The Hartree–Fock weight in OCHCHCHCHCHCHO, from energy moments

C₆H₆O₂ is the planar all-trans zigzag O–CH–CH–CH–CH–CH–CH–O, numbered 1 to 8 in that order. Its chain bonds lie in the yz plane at ±30° to +y, with the even atoms towards +z, and all its angles are 120°. Its bonds, and their symmetric copies, are O1–C2 = 1.22, C2–C3 = 1.47, C3–C4 = 1.36, C4–C5 = 1.45 and C–H = 1.09 Å. Ĥ is the Coulomb Hamiltonian of 8 π electrons (50 more are frozen) in 8 orbitals: π₁² π₂² π₃² π₄² of Hartree–Fock (RHF) in cc-pVDZ, and the 4 virtual π combinations closest to the STO-3G space. Its rounded integrals define a finite-basis problem, not the continuum one. Energies are in mEh, with totals counted from E(RHF) = −380.404 Eh. The Fock levels are π₁ −551 (20% each on O1 and O8), π₂ −541 (26% each on O1 and O8), π₃ −465 (26% each on C4 and C5), π₄ −352 (28% each on C3 and C6), π₅ 99 (17% each on C3 and C6), π₆ 213 (22% each on C2 and C7), π₇ 317 (22% each on C2 and C7) and π₈ 381 (21% each on C4 and C5). Percentages are uncertified weights of orbitals on atoms and, below, of vectors in excitations i → a of the RHF determinant (only the largest are listed).

ψ is the lowest of 900 ¹Ag states (in C₂h), with energy E₀. Bound w = |⟨Φ|ψ⟩|², for the RHF determinant Φ, from its Lanczos coefficients a_k (diagonal) and b_k, which encode its energy moments, and a sharp floor under the second level. Bounds are rounded outwards. Widths are taken from the printed bounds; other table entries, intermediate steps and diagnostics use unrounded values.

As exceptions, (V/D)², the share of the variance and the share of the slack come from the printed numbers.

The second ¹Ag level (23% π₄² → π₅²), rounded down, is β = 179. A verified Cholesky factorization of Ĥ − β plus a rank-one term proves that only ψ lies below it (this step needs the whole matrix, and is not timed below). So w is Φ's whole weight below 179. These are the heaviest excitations in ψ, each with the norm V and mean energy D of its part of ĤΦ, and the first-order weight (V/D)² (all uncertified):
excitation | coupling V | energy D | (V/D)² | weight in ψ
π₄² → π₅² | 59 | 509 | 0.013 | 0.017
π₃ π₄ → π₅ π₆ | 69 | 885 | 0.0061 | 0.013
π₃ π₄ → π₅ π₈ | 59 | 1009 | 0.0034 | 0.0079
π₁ π₂ → π₅ π₆ | 82 | 1322 | 0.0038 | 0.0076
π₁ π₂ → π₆ π₇ | 79 | 1517 | 0.0027 | 0.0066

Their V² make up 29% of the variance, b₁² = 292.32². With a₁ = 0, Cantelli's inequality gives w ≥ 179²/(179² + 292.32²) ≈ 0.272. Next, a₂ = 822.33, so the Ritz values are 411.165 ∓ √(411.165² + 292.32²) = −93.32 and 915.65. As E₀ is below the first, averaging (Ĥ − 915.65)² in Φ gives w ≤ (292.32² + 915.65²)/1008.97² ≈ 0.908 (Gauss). For the other side, the pivots of the Lanczos matrix minus β start from d₁ = −179, with d₂ = 822.33 − 179 + 292.32²/179 = 1120.7. Closing the chain with a* = β + b₂²/d₂ = 179 + 423.75²/1120.7 = 339.2 makes β an eigenvalue, with the levels −143.8, 179 and 1126.3 (Gauss–Radau) and the lowest eigenvector (1, −0.4918, 0.4315). No spectrum with these moments has less weight below β (Chebyshev–Markov–Stieltjes), so w ≥ 1/(1 + 0.4918² + 0.4315²) ≈ 0.700.

Repeating this for 9 steps (4 ms to find a_k and b_k), the lowest levels also enclose E₀ (Lehmann, Ritz). The last column uses the uncertified w = 0.8589:
k | a_k | b_k | d_k | a* | E₀ ≥ | E₀ ≤ | w ≥ | w ≤ | width/(1 − w)
1 | 0 | 292 | −179 | −298 | −477.4 | 0 | 0.272 | 1 | 5.2
2 | 822 | 424 | 1121 | 339 | −143.8 | −93.3 | 0.700 | 0.908 | 1.5
3 | 1415 | 625 | 1076 | 542 | −114.8 | −105.5 | 0.823 | 0.877 | 0.38
4 | 1554 | 871 | 1012 | 929 | −110.9 | −108.0 | 0.846 | 0.867 | 0.15
5 | 1895 | 822 | 966 | 878 | −109.82 | −108.98 | 0.8544 | 0.8618 | 0.052
6 | 2201 | 975 | 1322 | 897 | −109.47 | −109.21 | 0.8575 | 0.8601 | 0.018
7 | 2028 | 945 | 1131 | 968 | −109.372 | −109.293 | 0.85848 | 0.85940 | 0.0065
8 | 2099 | 1066 | 1131 | 1183 | −109.346 | −109.317 | 0.85877 | 0.85915 | 0.0027
9 | 2346 | 1103 | 1162 | 1226 | −109.338 | −109.327 | 0.85888 | 0.85904 | 0.0011

At k = 3, 66% of the slack is in the lower bound, whose spectrum puts 0.085 at 179. The true second level has 0.0030, and the heaviest excited levels have 0.012 at 302 (52% π₄ → π₆), 0.010 at 380 (36% π₃ → π₅) and 0.020 at 810 (17% π₁ π₂ → π₅ π₆), uncertified. Lowering β to 35 or −52 would leave w ≥ 0.720 or 0.371. Knowing E₀ = −109.33 would give Eckart's w ≥ 179/288.33 ≈ 0.620, and Gordon's w ≤ 1/(1 + (109.33/292.32)²) ≈ 0.878, and then [0.831, 0.864] at k = 2, [0.8537, 0.8604] at k = 3 and [0.8572, 0.8594] at k = 4.

Varying C2–C3, with new orbitals each time:
C2–C3 | b₁ | a₂ | b₂ | β | w ≥ (Cantelli) | w at k = 2 | w later | heaviest excitation
1.30 Å | 289 | 840 | 446 | 141 | 0.191 | [0.642, 0.912] | [0.8510, 0.8534] at k = 7 | 2.4% π₄² → π₅²
1.47 Å | 292 | 822 | 424 | 179 | 0.272 | [0.700, 0.908] | [0.8575, 0.8601] at k = 6 | 1.7% π₄² → π₅²
1.60 Å | 294 | 813 | 415 | 197 | 0.309 | [0.719, 0.905] | [0.8588, 0.8606] at k = 6 | 1.5% π₄² → π₅²
1.80 Å | 296 | 805 | 409 | 209 | 0.331 | [0.729, 0.903] | [0.8566, 0.8610] at k = 5 | 1.7% π₃ π₄ → π₅ π₈